Choosing moments to bound the energy of a ring of 9 sites with bonds to first and second neighbours in the Hubbard model

The nine sites have one orbital each, and the 18 bonds are 1–2–…–9, 1–3, 1–8, 1–9, 2–4, 2–9, 3–5, 4–6, 5–7, 6–8 and 7–9. The Hamiltonian is H = −Σ tᵢⱼhᵢⱼ + U Σ nᵢ↑nᵢ↓, where hᵢⱼ = Σσ (c†ᵢσ cⱼσ + h.c.) hops along a bond. The hopping tᵢⱼ is 1.5 on 1–3, 1–8, 2–4, 2–9, 3–5, 4–6, 5–7, 6–8 and 7–9, and 1 on the other bonds, with U = 8.

E₀ is the lowest energy of this finite lattice model with seven electrons. Which of 10 families of constraints raise a lower bound on it most cheaply?

Bounds are rounded outwards (lower ones down, upper ones up). Unless stated otherwise, gaps and percentages come from the printed numbers.

The one-electron levels are −5, −2.053 (twice), −0.419 (twice), 2.472 (twice) and 2.500 (twice), so seven free electrons leave an open shell, with one in the two orbitals at −0.419, at a total of −18.63. With the interaction, the best determinant found gives E₀ ≤ −9.517, and a Lanczos vector of spin 1/2 over 10,584 determinants gives E₀ ≤ −12.014. Their difference, 2.497, serves as the correlation energy.

A ground state chosen with total Sᶻ = ½ makes the matrix ⟨A†B⟩ positive semidefinite for A, B in any list of operators, and has ⟨A†(Σnᵢ − 7)⟩ = ⟨A†(Sᶻ − ½)⟩ = 0, so the least ⟨H⟩ under these conditions is a lower bound. The first list has 1, cᵢσ, nᵢ, nᵢ↑nᵢ↓, cᵢ↑cᵢ↓, the spins Sᵢ and their adjoints. Averaging over the 18 permutations of the sites that preserve H leaves 43 unknown moments, and the bound is −18.631, which up to rounding is no better than dropping the interaction. No state has the optimal moments found. They make site 1 empty, single and double with probabilities p₀ = 0.222, p₁ = 0.778 and p₂ = 0.000, for which Cauchy–Schwarz limits √(⟨h₁₂⟩² + ⟨h₁₃⟩² + ⟨h₁₈⟩² + ⟨h₁₉⟩²) to √(8p₁)(√p₀ + √p₂) = 1.18, yet they have √(0.917² + 0.769² + 0.769² + 0.917²) = 1.69.

At site 1 the equations of motion are
  [c₁↑, H] = −c₂↑ − 1.5c₃↑ − 1.5c₈↑ − c₉↑ + 8n₁↓c₁↑,
  [n₁↓c₁↑, H] = 8n₁↓c₁↑ − (n₁↓c₂↑ − S⁻₁c₂↓ + c†₂↓c₁↑c₁↓) − 1.5(n₁↓c₃↑ − S⁻₁c₃↓ + c†₃↓c₁↑c₁↓) − 1.5(n₁↓c₈↑ − S⁻₁c₈↓ + c†₈↓c₁↑c₁↓) − (n₁↓c₉↑ − S⁻₁c₉↓ + c†₉↓c₁↑c₁↓).
They suggest some of these 10 candidates, each taken together with adjoints, spin-rotated images and i ↔ j:
- Hubbard operators: nᵢ↓cᵢ↑ on the 9 sites
- bond hops: c†ᵢσ cⱼσ′ on the 18 bonds
- bond pairs: cᵢσ cⱼσ′ on the 18 bonds
- spin-dressed electrons: Sᶻᵢcⱼ↑ + S⁻ᵢcⱼ↓ on the 18 bonds
- charge-dressed electrons: nᵢcⱼ↑ on the 18 bonds
- pair-dressed holes: c†ⱼ↓cᵢ↑cᵢ↓ on the 18 bonds
- electron triples: cᵢ↑cᵢ↓cⱼ↑ on the 18 bonds
- exchange operators: Sᵢ·Sⱼ on the 18 bonds
- distant spin dressings: Sᶻᵢcₖ↑ + S⁻ᵢcₖ↓ on the 18 pairs i, k two bonds apart
- two-site density matrices: ρ ⪰ 0 on the 18 bonds

Each round tries every candidate left. The table gives the share of the remaining gap that it closes, and in brackets the moments that it adds. Of those that close at least 2% and a third of the round's largest share, the best per added moment is kept. A row ends when its family is kept. Nothing tried in round 6 reaches 2%, so we stop there. Figures for sets whose bounds aren't printed use unrounded values.

candidate | round 1 | round 2 | round 3 | round 4 | round 5 | round 6
Hubbard operators | 66% (16)
bond hops | 48% (167) | <0.1% (163) | 1% (140) | 0.4% (120) | 1% (106) | 1% (100)
bond pairs | 18% (86) | 0% (82) | 0% (72) | 0% (72) | 0% (64) | 0.2% (55)
spin-dressed electrons | 0% (121) | 56% (138)
charge-dressed electrons | 13% (111) | 15% (125) | 8% (212) | 9% (283)
pair-dressed holes | 24% (106) | 5% (130) | 7% (220) | 6% (294) | 11% (373)
electron triples | 0% (109) | 0% (101) | 0% (93) | 0% (93) | 0.2% (85) | 1% (48)
exchange operators | 0% (35) | 0% (35) | 0% (31) | 0% (19) | <0.1% (19) | 0% (19)
distant spin dressings | 0% (123) | 18% (142) | 25% (246)
two-site density matrices | 20% (8) | 9% (0) | 0% (0) | 0% (0) | 0% (0) | 0% (0)

round | added | moments | largest block | seconds for the kept set | E₀ ≥ | gap/correlation energy
1 | Hubbard operators | 59 | 14 | 0.05 | −14.279 | 91%
2 | spin-dressed electrons | 197 | 28 | 0.3 | −13.018 | 40%
3 | distant spin dressings | 443 | 46 | 1.4 | −12.764 | 30%
4 | charge-dressed electrons | 726 | 64 | 4.8 | −12.698 | 27%
5 | pair-dressed holes | 1099 | 82 | 9.2 | −12.623 | 24%

The spin-dressed electrons work together with the Hubbard operators: they raise the bound by under 0.001 in round 1, but by 1.261 in round 2. Once the Hubbard operators are in, the gain from bond hops falls from 3.180 to under 0.001. Leaving one family out of the final set multiplies its gap by 4.2 (Hubbard operators), 2.3 (spin-dressed electrons), 1.33 (distant spin dressings), 1.16 (charge-dressed electrons) and 1.12 (pair-dressed holes).

Here are some uncertified moments of the optima found, beside the symmetry-averaged trial state's. Spin correlations are left out where the energy needn't fix them yet.

moment | round 1 | round 2 | round 5 | trial state
⟨n₁↑n₁↓⟩ | 0.030 | 0.038 | 0.040 | 0.048
⟨h₁₂⟩ | 0.602 | 0.647 | 0.645 | 0.711
⟨h₁₃⟩ | 0.816 | 0.736 | 0.720 | 0.670
⟨S₁·S₂⟩ | – | −0.111 | −0.117 | −0.133
⟨S₁·S₃⟩ | – | −0.116 | −0.110 | −0.081

The mean occupations per one-electron orbital, each rounded on its own, are:

level | round 1 | round 2 | round 5 | trial state
−5.000 | 1.921 | 1.861 | 1.845 | 1.838
−2.053 | 1.579 | 1.636 | 1.631 | 1.701
−0.419 | 0.882 | 0.753 | 0.741 | 0.628
2.472 | 0.079 | 0.105 | 0.116 | 0.141
2.500 | 0.000 | 0.075 | 0.089 | 0.111

With the multipliers checked in interval arithmetic, the families kept give −12.623 ≤ E₀ ≤ −12.014. For other values of U, here is the bracket with the first list and Hubbard operators, and the share of it that one more family closes.

U | −8 | −2 | 1 | 2 | 4 | 16
E₀ ≤ | −33.801 | −21.584 | −17.368 | −16.244 | −14.396 | −9.943
E₀ ≥ | −36.442 | −22.217 | −17.598 | −16.846 | −15.708 | −12.820
bond hops | 0% | 22% | 37% | 22% | 5% | 0%
bond pairs | 0% | 0% | 0% | 0% | 0% | 0%
spin-dressed electrons | 11% | 36% | 70% | 66% | 61% | 53%
charge-dressed electrons | 26% | 41% | 32% | 27% | 19% | 18%
pair-dressed holes | 18% | 32% | 38% | 18% | 8% | 3%
electron triples | 0% | 0% | 0% | 0% | 0% | 0%
exchange operators | 0% | 0% | 0% | 0% | 0% | 0%
distant spin dressings | 7% | 14% | 31% | 21% | 18% | 16%
two-site density matrices | 0.1% | 2% | 0% | <0.1% | 1% | 19%